Handy–Bessis bounds for the asymmetric triple well x⁸ − 3x⁶ + 0.5x⁴ − 2x³ + x²

A particle on the whole line has H = p² + V, with V = x⁸ − 3x⁶ + 0.5x⁴ − 2x³ + x² and ħ = 2m = 1. V has a local minimum of −10.5 at x ≈ 1.52; a local minimum of 0 at x = 0; a local minimum of 1.19 at x ≈ −1.29; a local maximum of 0.0392 at x ≈ 0.335; a local maximum of 1.50 at x ≈ −1.00. Bound the lowest level, E₀.

Bounds, including derived ones, are rounded outwards (lower ones down, upper ones up). Widths come from the printed numbers.

The lowest state has no node, so μₜ = ∫xᵗψ dx are the moments of a positive measure. For a test function h, (H − E)h = R with
  R = −h″ + (x⁸ − 3x⁶ + 0.5x⁴ − 2x³ + x² − E)h.
At E = E₀, ∫Rψ dx = 0. Taking h = xᵗ gives
  μₜ₊₈ − 3μₜ₊₆ + 0.5μₜ₊₄ − 2μₜ₊₃ + μₜ₊₂ − Eμₜ − t(t − 1)μₜ₋₂ = 0
With μ₀ = 1, in terms of E, μ₁, μ₂, μ₃, μ₄, μ₅, μ₆ and μ₇,
  μ₈ = E − μ₂ + 2μ₃ − 0.5μ₄ + 3μ₆
  μ₉ = Eμ₁ − μ₃ + 2μ₄ − 0.5μ₅ + 3μ₇
  μ₁₀ = 2 + 3E − 3μ₂ + Eμ₂ + 6μ₃ − 2.5μ₄ + 2μ₅ + 8.5μ₆
  μ₁₁ = 6μ₁ + 3Eμ₁ − 3μ₃ + Eμ₃ + 6μ₄ − 2.5μ₅ + 2μ₆ + 8.5μ₇

Their Hankel matrix must be positive. For instance,
  μ₆μ₈ − μ₇² = Eμ₆ − μ₂μ₆ + 2μ₃μ₆ − 0.5μ₄μ₆ + 3μ₆² − μ₇² ≥ 0
Where that fails, some h has R > 0, which the integral above forbids at E₀. At E = −6,
  h = x⁶ − 3x⁵ + 16x² − 21.2x + 11.3
  h″ = 30x⁴ − 60x³ + 32
  R = x¹⁴ − 3x¹³ − 3x¹² + 9x¹¹ + 16.5x¹⁰ − 24.7x⁹ − 29.7x⁸ + 60.6x⁷ − 19.9x⁶ − 60.6x⁵ + 34.05x⁴ + 16.2x³ + 107.3x² − 127.2x + 35.8
R is positive, with minimum 0.084 at x ≈ 1.50. As h > 0 too, the local energy E + R/h exceeds E, and E₀ > −6 (Barta).
At E = 3,
  h = x⁶ − 20x⁴ + 160x² − 20x − 300
  h″ = 30x⁴ − 240x² + 320
  R = x¹⁴ − 23x¹² + 220.5x¹⁰ − 22x⁹ − 789x⁸ + 100x⁷ + 957x⁶ − 330x⁵ + 80x⁴ + 580x³ − 540x² + 60x + 580
R is positive, with minimum 64 at x ≈ −1.47. Here h changes sign at x ≈ −1.50 and 1.77. Kept only where h < 0, so that hR < 0, the test function is a trial state of energy below E, so E₀ < 3.
The table has the best bounds found as more moments are used, each with an exactly checked h. Diagonalization guides the search for E. The interval's width is relative to the first excitation energy, E₁ − E₀ ≈ 4.25.

moments up to | matrix size | E₀ | width | seconds
x⁸ | 5 | ≥ −10.6 | — | 0.03
x¹⁰ | 6 | ≥ −10.6 | — | 0.03
x¹² | 7 | ≥ −7.7 | — | 0.04
x¹⁴ | 8 | [−5.3, 1.2] | 1.5 | 0.06
x¹⁶ | 9 | [−4.4, 1.0] | 1.3 | 0.06
x²⁰ | 11 | [−3.6, −1.7] | 0.45 | 0.09
x²⁴ | 13 | [−2.73, −2.13] | 0.14 | 0.1
x²⁸ | 15 | [−2.60, −2.45] | 0.035 | 0.2
x³² | 17 | [−2.530, −2.494] | 0.0085 | 0.3
x⁴⁰ | 21 | [−2.5147, −2.5129] | 4.2×10⁻⁴ | 0.5

Any positive factor may multiply both the measure and the test function, which changes the recursion. With moments up to x²⁸, and factors scaled to the diagonalized state's size:

factor | E₀ | width
exp(−0.06x²) | [−2.61, −2.46] | 0.035
exp(−0.16x²) | [−2.61, −2.471] | 0.033
exp(−0.4x²) | [−2.61, −2.470] | 0.033
exp(−0.016x⁴) | [−2.60, −2.473] | 0.030
exp(−0.04x⁴) | [−2.58, −2.490] | 0.021
exp(−0.1x⁴) | [−2.536, −2.493] | 0.010

With the factor exp(−0.1x⁴),
  R = −h″ + 0.8x³h′ + (x⁸ − 3.16x⁶ + 0.5x⁴ − 2x³ + 2.2x² − E)h
  μₜ₊₈ − 3.16μₜ₊₆ + 0.5μₜ₊₄ − 2μₜ₊₃ + 0.2(4t + 11)μₜ₊₂ − Eμₜ − t(t − 1)μₜ₋₂ = 0

moments up to | E₀ with this factor | width | seconds
x⁸ | ≥ −9.8 | — | 0.03
x¹⁰ | [−7.0, 2.7] | 2.3 | 0.04
x¹² | [−7.0, 1.1] | 1.9 | 0.05
x¹⁴ | [−5.5, −0.2] | 1.2 | 0.06
x¹⁶ | [−3.8, −0.3] | 0.82 | 0.07
x²⁰ | [−2.97, −2.07] | 0.21 | 0.1
x²⁴ | [−2.61, −2.40] | 0.049 | 0.1
x²⁸ | [−2.536, −2.493] | 0.010 | 0.2
x³² | [−2.5176, −2.5093] | 0.0020 | 0.2
x⁴⁰ | [−2.51377, −2.51348] | 6.8×10⁻⁵ | 0.4

E₀ is concave in the coefficient of x³ in V, with slope ⟨x³⟩. The same method gives E₀ ≥ −2.66894 at −2.07 and E₀ ≥ −2.36109 at −1.93. The chords to E₀ ≤ −2.51348 at −2 put ⟨x³⟩ in [2.177, 2.221], and diagonalization gives 2.199.

Let E* be the lowest level for V = x⁸ − 1.5x⁶ + 0.5x⁴ − 2x³ + x². With test functions exp(−0.1x⁴) h,
  R = −h″ + 0.8x³h′ + (x⁸ − 1.66x⁶ + 0.5x⁴ − 2x³ + 2.2x² − E)h
  μₜ₊₈ − 1.66μₜ₊₆ + 0.5μₜ₊₄ − 2μₜ₊₃ + 0.2(4t + 11)μₜ₊₂ − Eμₜ − t(t − 1)μₜ₋₂ = 0
  μ₈ = E − 2.2μ₂ + 2μ₃ − 0.5μ₄ + 1.66μ₆
  μ₉ = Eμ₁ − 3μ₃ + 2μ₄ − 0.5μ₅ + 1.66μ₇
  μ₁₀ = (5000 + 4150E − 9130μ₂ + 2500Eμ₂ + 8300μ₃ − 11575μ₄ + 5000μ₅ + 5639μ₆)/2500
At E = −0.5,
  h = 1
  h′ = 0
  h″ = 0
  R = x⁸ − 1.66x⁶ + 0.5x⁴ − 2x³ + 2.2x² + 0.5
R is positive, with minimum 0.43 at x ≈ 1.11. Also h > 0, so E* > −0.5.
At E = 2,
  h = x⁴ + 10x³ + 25x² − 40x − 50
  h′ = 4x³ + 30x² + 50x − 40
  h″ = 12x² + 60x + 50
  R = x¹² + 10x¹¹ + 23.34x¹⁰ − 56.6x⁹ − 91x⁸ + 69.4x⁷ + 80.9x⁶ − 24x⁵ + 148x⁴ − 40x³ − 172x² + 20x + 50
R is positive, with minimum 4.4 at x ≈ 0.777. Here h changes sign at x ≈ −0.906 and 1.62, so E* < 2.
Moments up to x⁴⁰ put E* in [1.0190283, 1.0190336], and E* − E₀ in [3.532508, 3.532804].